The lowest D level of three bosons on a centre of charge 21, by a homotopy in the repulsion

Three identical spinless bosons of unit mass and charge −1 move around a fixed charge Z = 21. In the continuum and in atomic units, H = Σᵢ(pᵢ²/2 − 21/rᵢ) + Σᵢ<ⱼ 1/rᵢⱼ. The sector D has L = 2 and even parity, with multiplets at E₁ ≤ E₂ ≤ …. Enclose E₁, starting from the fact that E₄ and the levels below it are at least what they would be without repulsion.

Bounds on energies are rounded outwards (lower ones down, upper ones up). Gaps and distances come from the printed numbers.

In lengths 1/Z, H/Z² = H₀ + λV, where H₀ is hydrogenic, V is the repulsion and λ = 1/Z. As V ≥ 0, each level eₖ(λ) rises with λ, so a lower bound proved at one λ holds at all larger ones. Near λ = 0:
k | configuration | eₖ(0) | slope
1 | 1s²3d | −19/18 ≥ −1.05556 | 0.8475
2 | 1s²4d | −33/32 ≥ −1.03125 | 0.7502
3 | 1s²5d | −51/50 ≥ −1.02000 | 0.7051
4 | 1s²6d | −73/72 ≥ −1.01389 | 0.6806

Temple's inequality needs a lower bound on e₂ above the trial energy. To first order, e₁ passes e₂(0) at Z = 0.8475/0.02431 = 34.9. So we start higher, from ρ = e₄(0), and raise λ, if there's room, until the level beneath has nearly reached ρ. The Lehmann–Goerisch method, in ball arithmetic, then bounds all levels under ρ from below, and the best bound so far on the top one is the next ρ. The trial functions are sums of Gaussians exp(−Σ aᵢⱼ rᵢ·rⱼ) times (uₓ + iu_y)(vₓ + iv_y), with u and v linear in the rᵢ, projected on D.

1. λ = 0.00798, with ρ = −1.01389 ≤ e₄. First order would put e₃ at −1.0144. With 320 Gaussians (85 s) the Ritz values are −1.04881, −1.02528 and −1.01438, and the lower bounds −1.04883, −1.02530 and −1.01482. The top Ritz value is 0.00049 below ρ, and the new bound on e₃ is 0.00044 below that.
2. λ = 0.0215, with ρ = −1.01482 ≤ e₃. First order would put e₂ at −1.0151. With 280 Gaussians (61 s) the Ritz values are −1.03751 and −1.01525, and the lower bounds −1.03752 and −1.01564. The top Ritz value is 0.00043 below ρ, and the new bound on e₂ is 0.00039 below that.

So E₂ ≥ −1.01564Z² for every Z ≤ 46.5. The chain has kept 90% of the distance from e₂(0) to e₄(0). With this ρ, one vector of 240 Gaussians, reoptimized for each Z, gives the following, where gaps are relative to the upper bound's rise above e₁(0).
Z | e₁ ≤ | distance below ρ | e₁ ≥ | gap
20 | −1.014136 | −0.001504 | no bound | –
21 | −1.016065 | 0.000425 | −1.016314 | 0.63%
22 | −1.017823 | 0.002183 | −1.017872 | 0.13%
24 | −1.020907 | 0.005267 | −1.020927 | 0.058%

For Z = 21, multiplying by 441 gives −448.195 ≤ E₁ ≤ −448.084 and E₂ − E₁ ≥ 0.18. The bare e₂(0) would have been 0.015 too low. No such chain can start above H₀'s continuum, which is no higher than −1 in this sector. To first order e₁ gets there at Z = 15.